Ground state of a quantum tree with three Dirichlet ends

The wires are AB, BC, CD, CE, EF, EH, FG, FI, HJ, JK, BO, HO, JO of length 1. On each, the Hamiltonian is −d²/dx². At an end marked O, ψ = 0. At the vertices A to K, ψ is continuous and its outgoing slopes add up to zero. Bound the lowest level λ₁.

Bounds are rounded outwards (lower ones down, upper ones up), and the tabulated energies are rounded up. Gaps come from the printed bounds.

The total length is 13, and cutting AB, CD, EF, FG, FI or JK would isolate a part from O, so rearrangement onto an interval with one free end gives λ₁ ≥ π²/676 ≥ 0.0146.

The torsion function w solves −w″ = 1. Its vertex values, named after the vertices, obey Σ(own − neighbour's)/ℓ = Σℓ/2, summed over a vertex's wires, of lengths ℓ:

2A − 2B = 1
−2A + 6B − 2C = 3
−2B + 6C − 2D − 2E = 3
−2C + 2D = 1
−2C + 6E − 2F − 2H = 3
−2E + 6F − 2G − 2I = 3
−2F + 2G = 1
−2E + 6H − 2J = 3
−2F + 2I = 1
−2H + 6J − 2K = 3
−2J + 2K = 1

So (A, B, C, D, E, F, G, H, I, J, K) = (10, 9, 14, 15, 15, 20, 21, 8, 21, 6, 7)/2.

wire | ℓ | w, with x from the first end | maximum | ∫w | ∫w²
AB | 1 | 5 − x²/2 | 5 at A | 29/6 | 23.38
BC | 1 | 9/2 + 3x − x²/2 | 7 at C | 35/6 | 34.55
CD | 1 | 7 + x − x²/2 | 15/2 at D | 22/3 | 53.80
CE | 1 | 7 + x − x²/2 | 15/2 at E | 22/3 | 53.80
EF | 1 | 15/2 + 3x − x²/2 | 10 at F | 53/6 | 78.55
EH | 1 | 15/2 − 3x − x²/2 | 15/2 at E | 35/6 | 35.05
FG | 1 | 10 + x − x²/2 | 21/2 at G | 31/3 | 106.80
FI | 1 | 10 + x − x²/2 | 21/2 at I | 31/3 | 106.80
HJ | 1 | 4 − x/2 − x²/2 | 4 at H | 43/12 | 12.93
JK | 1 | 3 + x − x²/2 | 7/2 at K | 10/3 | 11.13
BO | 1 | 9/2 − 4x − x²/2 | 9/2 at B | 7/3 | 7.13
HO | 1 | 4 − 7x/2 − x²/2 | 4 at H | 25/12 | 5.68
JO | 1 | 3 − 5x/2 − x²/2 | 3 at J | 19/12 | 3.26

For a positive function, the least value of −w″/w is a lower bound (Barta), so λ₁ ≥ 1/max w ≥ 0.09523. As a trial state, w gives λ₁ ≤ ∫w/∫w² ≈ 73.58/532.9, at most 0.1381.

A bound on λ₂ comes from the trace of the Green function. Between vertices it is the inverse R of the conductance matrix, and 14R has the lower triangle

A: 25
B: 11 11
C: 8 8 16
D: 8 8 16 30
E: 5 5 10 10 15
F: 5 5 10 10 15 29
G: 5 5 10 10 15 29 43
H: 2 2 4 4 6 6 6 8
I: 5 5 10 10 15 29 29 6 43
J: 1 1 2 2 3 3 3 4 3 9
K: 1 1 2 2 3 3 3 4 3 9 23

Setting ψ = 0 at all vertices lowers no level, and reduces Σ1/λₙ by T = Σℓ(Rᵤᵤ + Rᵤᵥ + Rᵥᵥ)/3 = (47 + 35 + 62 + 41 + 59 + 29 + 101 + 101 + 21 + 41 + 11 + 8 + 9)/42 = 565/42. It leaves the lowest levels π² and π². So 1/λ₁ ≤ T + 1/π², or λ₁ ≥ 0.07378, and 1/λ₂ ≤ T + 2/π² − 1/0.1381, or λ₂ ≥ 0.155.

With more digits, the energy of w is 73.583/532.86 ≈ 0.1381, and its variance is 13/532.86 − 0.1381² ≈ 0.00533. Temple's bound is 0.1381 − 0.00533/(0.155 − 0.1381), which leaves nothing. Each further step solves −v″ = w and replaces w by v. The table gives its energy and variance, and Temple's bound both with λ₂ ≥ 0.155 and with λ₂ ≥ 0.448, which an exact count of levels proves.

step | upper | variance | lower, with 0.155 | with 0.448 | smaller gap/upper | time so far
1 | 0.1381 | 0.00533 | no bound | 0.1209 | 12% | <1 ms
2 | 0.131061 | 0.0001715 | 0.12389 | 0.13051 | 0.42% | 2 ms
3 | 0.1306541 | 1.091×10⁻⁵ | 0.130205 | 0.130619 | 0.027% | 3 ms
4 | 0.13062561 | 8.0×10⁻⁷ | 0.1305927 | 0.1306230 | 0.0020% | 5 ms